Zero-point energy of ⁷⁴Ge¹H⁻ from local energies

The ³Σ⁻ state of ⁷⁴Ge¹H⁻, not rotating and with electron spin ignored, is modelled in cm⁻¹ on the whole line by

H = −38.15 d²/dx² + V, V = 18590y² − 500y³ + 1700y⁴, y = 1 − e⁻ˣ < 1.

Here x = 1.5(r − 1.628) for a bond length r in Å, and the reduced mass 0.99427 u gives the kinetic coefficient K = 38.15. V was fitted to CCSD(T)/def2-TZVPPD energies from 1.33 to 2.27 Å (rms error 6 cm⁻¹ about its unrounded minimum) and made to keep a single well outside that range; the rounded numbers define H.

Enclose the lowest eigenvalue E₀, and test the spectroscopic formulas for ⁷⁴Ge¹H⁻ against it. All claims are about this model, not about experiment.

Bounds, including any figure marked "at least", are rounded outwards (lower ones down, upper ones up). Slacks and percentages come from the printed numbers.

Expanding, V = 18590(x² − 1.027x³ + 0.7151x⁴ + …). Perturbation theory then gives levels Y₀₀ + ωₑ(v + ½) − ωₑxₑ(v + ½)², with ωₑ = 2√(38.15·18590) = 1684.2904, ωₑxₑ = 34.5078 and Dunham's constant Y₀₀ = 1.4305.

A Morse curve D(y − η)² has levels (2v + 1)√(KD)(1 − η) − K(v + ½)². With D = 18620 and η = 0.00027, V minus that curve is about −0.001357 + 10.05y − 30y² − 500y³ + 1700y⁴, which is at least −0.68 (lowest at y = −0.085). So

E₀ ≥ √(38.15·18620)·0.99973 − 38.15/4 − 0.68 ≥ 832.3.

For A = d/dx + W(y), H = K A†A + U with U = V − KW² + K(1 − y)dW/dy, so E₀ ≥ min U. A linear W repeats the Morse comparison. A term wy² in W would cancel the −500y³ at w ≈ −0.296, and keeps U bounded below for |w| < √(1700/38.15) = 6.68. Take

W = −0.5133 + 22.13y − 0.29y²,
U ≈ 834.21 + 0.3303y − 82.69y² − 10.33y³ + 1697y⁴.

U has minima 833.19 at y = −0.155 and 833.21 at y = 0.157, so E₀ ≥ 833.1. That removes 31% of the Morse bound's slack. It is still 1.8 under the best upper bound below, 834.885691. In an uncertified grid solution the discarded K⟨A†A⟩ accounts for 0.0094 cm⁻¹, and the rest is the mean of U above the bound.

From above, take φ = exp(−21.68x − 22.2e⁻ˣ). Integrating by parts, 44.4⟨yⁿ⁺¹⟩ = (1.04 − n)⟨yⁿ⟩ + n⟨yⁿ⁻¹⟩, so ⟨y⟩ = 0.02342, ⟨y²⟩ = 0.022543625, ⟨y³⟩ = 0.00056768 and ⟨y⁴⟩ = 0.00149816. The kinetic energy is 38.15·21.68/2, and

E₀ ≤ ⟨H⟩ ≈ 413.54600 + 419.08598 − 0.28384 + 2.54687, at most 834.8951.

The local energy Hφ/φ ≈ 836.61 + 33.88y − 211.8y² − 500y³ + 1700y⁴ has variance σ² = 66.894. Also V ≥ 18700(y − 0.0007)² − 4, which puts E₁ above 2442. Temple's inequality, E₀ ≥ ⟨H⟩ − σ²/(E₁ − ⟨H⟩), then lowers ⟨H⟩ by 66.894/(2442 − 834.8951) ≈ 0.04162, to E₀ ≥ 834.8533.

Now multiply φ by a polynomial F(y). Any positive ψ gives Barta's bound E₀ ≥ min Hψ/ψ, which is the factorization with W = −ψ′/ψ; a linear program chooses F for it. Temple's bound uses the F of lowest energy (Ritz's). Each slack is the distance below 834.885691, relative to the anharmonic shift |E₀ − ωₑ/2| = 7.26.

degree ≤ | Barta | slack | Temple | slack | Ritz (upper) | time
0 | 826.5 | 116% | 834.8533 | 0.45% | 834.8951 | 100 ms
2 | 831.6 | 45% | 834.858 | 0.38% | 834.8937 | 300 ms
4 | 833.6 | 18% | 834.88521 | 0.0066% | 834.88580 | 500 ms
6 | 834.828 | 0.79% | 834.885681 | 0.00014% | 834.885693 | 600 ms
8 | 834.8796 | 0.084% | 834.885690 | 1.4×10⁻⁵% | 834.885691 | 900 ms

Barta's certificate for degree ≤ 4 is F = 1 − 0.0055y + 0.032y² + 0.134y³ + 0.03y⁴. Its local energy dips to 833.65 at y = −0.157 and 833.66 at y = 0.132, while φ has an rms width of 0.15 in y. Sturm's theorem shows that neither F nor (H − 833.6)(Fφ)/φ has a root with y ≤ 1.

Barta's bound passes Temple's for φ alone at degree 8. For ⁷⁴Ge¹H⁻ the best enclosure is 834.885690 ≤ E₀ ≤ 834.885691 cm⁻¹. Hence ωₑ/2 = 842.15 is too high by at least 7.2, ωₑ/2 − ωₑxₑ/4 = 833.52 is too low by at least 1.3 and ωₑ/2 − ωₑxₑ/4 + Y₀₀ = 834.9488 is too high by at least 0.063.

Gaps and ratios use the printed bounds unless stated. Intermediate decimals and uncertified values are each rounded from full precision, but the tested formulas use the printed constants. The final lower bound is the table's at degree 8, and the worked certificates are lower rungs.